A two-dimensional donor with Rashba coupling, in an in-plane Zeeman field

In effective atomic units, H = ½p² + 2(σ_xp_y − σ_yp_x) − σ_x − 1/r, with Pauli matrices σ. Enclose E, the second level with even parity under x → −x combined with σ_x, in the 2D continuum.

Bounds are rounded outwards (lower ones down, upper ones up). Gaps and percentages come from the printed numbers.

Without the attraction, H₀ has the lowest band ½p² − √((2p_y − 1)² + (2p_x)²). At its minimum the spin lies along the field, and the energy is E₀ = −2²/2 − 1 = −3. Below, a label (m, spin) stands for its normalized projection on the mirror sector, so that m = 0 with ↑ has the spinor (|↑⟩ + |↓⟩)/√2.

Giving 0.125p² to the attraction puts its second level in this sector, n = 3/2, at −(2/9)/0.25. Then the band of H₀ − 0.125p² starts at −2²/1.5 − 1 = −11/3. Together, E ≥ −4.5556.

To prove E ≥ ε, show that H − ε has at most one negative eigenvalue. For a share t of the kinetic energy, write H − ε = [t(p² + λ²)/2 − 1/r] + W. The bracket is diagonal in the Sturmians, which are Coulomb functions with the common exponent λ and ⟨1/r⟩ = 1. Its entries are tλn − 1, with n = radial nodes + |m| + ½, so only the first few are negative. If W ≥ 0, then W ≥ WP(PWP)⁻¹PW for any projector P (Aronszajn), and with P on a few Sturmians that leaves a finite matrix.

Now P takes all Sturmians with n ≤ N. The upper bound is Rayleigh–Ritz's in the same shells, with its own λ, and both are checked in interval arithmetic.
N | functions | λ | t | lower | upper | gap/binding | seconds, given λ
3/2 | 4 | 2.7 | 0.19 | −4.17 | −1.2 | 6.3 | 0.009
5/2 | 9 | 2.7 | 0.14 | −3.84 | −2.84 | 2.1 | 0.01
9/2 | 25 | 2.7 | 0.097 | −3.58 | −3.35 | 0.49 | 0.01
13/2 | 49 | 2 | 0.116 | −3.498 | −3.447 | 0.11 | 0.02
19/2 | 100 | 2.5 | 0.089 | −3.4745 | −3.4693 | 0.011 | 0.02
27/2 | 196 | 2 | 0.11 | −3.47201 | −3.47178 | 4.9e-4 | 0.04
39/2 | 400 | 2 | 0.11 | −3.47189885 | −3.47189729 | 3.3e-6 | 0.2
49/2 | 625 | 2 | 0.11 | −3.471898106 | −3.471898083 | 4.9e-8 | 0.5
The binding energy obeys 0.471898083 ≤ E₀ − E ≤ 0.471898106, and relative gaps use its lower end. The earlier lower bound falls short of the best upper one by 230% (shared kinetic energy).

Keeping only the lowest angular momenta, at N = 27/2 and the same λ, with t searched afresh:
max abs(m) | its weight in ψ at N = 49/2 (uncertified) | lower | upper
0 | 0.0305 | −4.8 | −1.2
1 | 0.2086 | −3.91 | −3.05
2 | 0.3887 | −3.75 | −3.24
3 | 0.2460 | −3.61 | −3.386
4 | 0.0920 | −3.517 | −3.448

The best Ritz function's moments (uncertified) are ⟨1/r⟩ ≈ 0.880, ⟨r⟩ ≈ 1.59, ⟨σ_xp_y − σ_yp_x⟩ ≈ −2.21 and ⟨σ_x⟩ ≈ 0.825.

Other levels, bounded the same way:
sector | level | lower | upper | level − E ≥ | ≤
odd mirror parity | 1 | −4.54094 | −4.54093 | −1.06905 | −1.06903
even mirror parity | 1 | −5.79001 | −5.79000 | −2.31812 | −2.31810

Varying the Zeeman field:
Zeeman field | E₀ | binding at least | at most
0 | −2 | 0.94037 | 0.94038
0.5 | −2.5 | 0.60573 | 0.60574
1 | −3 | 0.47189 | 0.47190
2 | −4 | 0.37055 | 0.37057
4 | −6 | 0.30629 | 0.30638